Certifying the spin gap of a seven-site cluster with nine bonds in the Hubbard model

The seven sites have one orbital each, and the nine bonds are 1–2–3–4–5, 6–7, 1–4, 2–5, 2–7 and 4–6. The Hamiltonian is H = −t Σ hᵢⱼ + U Σ nᵢ↑nᵢ↓, where hᵢⱼ = Σσ (c†ᵢσ cⱼσ + h.c.) hops along a bond. Here t = 1 and U = 2, so energies are in units of t.

For six electrons in this finite lattice model, E(S) is the lowest energy with total spin S. Which spin lies lowest, and by how much?

Bounds are rounded outwards (lower ones down, upper ones up). Gaps and ratios come from the rounded numbers.

The one-electron levels are −2.752, −0.841, −0.618, 0 (twice), 1.618 and 2.593, so six free electrons close a shell below a gap of 0.618.

S | multiplets | free electrons | E(S) ≤ (numerical eigenvector)
0 | 490 | −8.42 | −5.9440
1 | 588 | −7.80 | −5.9292
2 | 140 | −6.96 | −5.7222
3 | 7 | −2.59 | −2.5926

The trial states suggest Δ = E(1) − E(0) ≈ 0.0148, but a positive lower bound on Δ needs a lower bound on E(1) above −5.9440. We minimize ⟨H⟩ over moments for which ⟨A†B⟩ is a positive semidefinite matrix, and verify the dual solution in interval arithmetic. The sector enters as ⟨A†Z⟩ = 0 for Z = Σnᵢ − 6 and the total Sᶻ − S and S⁺, which annihilate a multiplet's top state. Moments are averaged over the 12 permutations of the sites that preserve H. Rung 0 draws A and B from 1, cᵢσ, nᵢ, nᵢ↑nᵢ↓, cᵢ↑cᵢ↓ and the spins Sᵢ, and each later rung adds a family, all together with adjoints, spin-rotated images and i ↔ j.

rung | added | moments | seconds | E(0) ≥ | E(1) ≥ | Δ ≥ | Δ ≤
0 | – | 52 and 91 | 0.09 | −7.8151 | −7.7429 | −1.7989 | 1.8859
1 | nᵢ↓cᵢ↑ on the 7 sites | 70 and 127 | 0.1 | −6.6585 | −6.4509 | −0.5069 | 0.7293
2 | Sᶻᵢcⱼ↑ + S⁻ᵢcⱼ↓ on the 9 bonds | 130 and 255 | 0.3 | −6.1675 | −6.1364 | −0.1924 | 0.2383
3 | Sᶻᵢcₖ↑ + S⁻ᵢcₖ↓ on the 12 pairs i, k two bonds apart | 226 and 492 | 0.9 | −6.0799 | −6.0319 | −0.0879 | 0.1507
4 | nᵢcⱼ↑ on the 9 bonds | 328 and 711 | 2.1 | −6.0567 | −6.0141 | −0.0701 | 0.1275
5 | c†c and cc on all 21 pairs (the D, Q and G conditions) | 387 and 863 | 3.9 | −6.0010 | −5.9606 | −0.0166 | 0.0718
6 | c†ⱼ↓cᵢ↑cᵢ↓ on the 9 bonds | 499 and 1099 | 5.1 | −5.9827 | −5.9489 | −0.0049 | 0.0535

No rung proves Δ > 0: the last leaves 0.0197 between the bounds on E(1), which is 1.3 times the expected gap. Here the sectors are small enough for verified Cholesky factorizations of H − E. With the numerical eigenvectors they give −5.9441 ≤ E(0) ≤ −5.9440 and −5.9293 ≤ E(1) ≤ −5.9292, so 0.0147 ≤ Δ ≤ 0.0149. They also give E(S) ≥ −5.7223 for every remaining spin, so the ground state is a singlet. The differences of each rung's two lower bounds, 0.2076, 0.0311, 0.0480, 0.0426, 0.0404 and 0.0338 from rung 1 on, are only estimates. At rung 6, a rotation-invariant mixture with only ⟨S²⟩ ≥ 2 has 499 moments and gives E(1) ≥ −5.9726, a loss of 0.0237. Keeping Sᶻ = 1 but dropping the condition on S⁺ gives −5.9499, a loss of 0.0010.

Some uncertified moments at rung 6, beside the symmetry-averaged trial states', are:

moment | S = 0, optimum | S = 0, trial | S = 1, optimum | S = 1, trial
⟨Sᶻ₁⟩ | 0.000 | 0.000 | 0.151 | 0.149
⟨Sᶻ₂⟩ | 0.000 | 0.000 | 0.205 | 0.214
⟨Sᶻ₆⟩ | 0.000 | 0.000 | 0.068 | 0.062
⟨h₁₂⟩ | 0.723 | 0.730 | 0.719 | 0.722
⟨h₂₇⟩ | 0.742 | 0.713 | 0.759 | 0.746
⟨h₆₇⟩ | 1.481 | 1.562 | 1.469 | 1.518
electrons per orbital at −0.841 | 1.788 | 1.857 | 1.760 | 1.804
electrons per orbital at −0.618 | 1.014 | 1.001 | 1.013 | 1.003
electrons per orbital at 0.000 | 0.575 | 0.548 | 0.598 | 0.582
electrons per orbital at 1.618 | 0.076 | 0.071 | 0.068 | 0.065

For other values of U the first rungs give these lower bounds on Δ.

U | E(0) ≤ | E(1) ≤ | difference | rung 1 | rung 2 | rung 3 | rung 4 | rung 5 | rung 6
−8 | −26.579 | −21.147 | 5.432 | 4.602 | 4.730 | 4.895 | 5.027 | 5.222 | 5.289
−2 | −11.986 | −10.545 | 1.441 | 1.168 | 1.217 | 1.307 | 1.339 | 1.412 | 1.425
1 | −6.905 | −6.746 | 0.159 | −0.004 | 0.086 | 0.126 | 0.130 | 0.152 | 0.155
4 | −4.847 | −4.857 | −0.010 | −1.096 | −0.506 | −0.340 | −0.308 | −0.224 | −0.205
8 | −3.782 | −3.865 | −0.083 | −1.564 | −0.770 | −0.589 | −0.514 | −0.478 | −0.433
16 | −3.116 | −3.223 | −0.107 | −1.733 | −0.848 | −0.663 | −0.542 | −0.516 | −0.447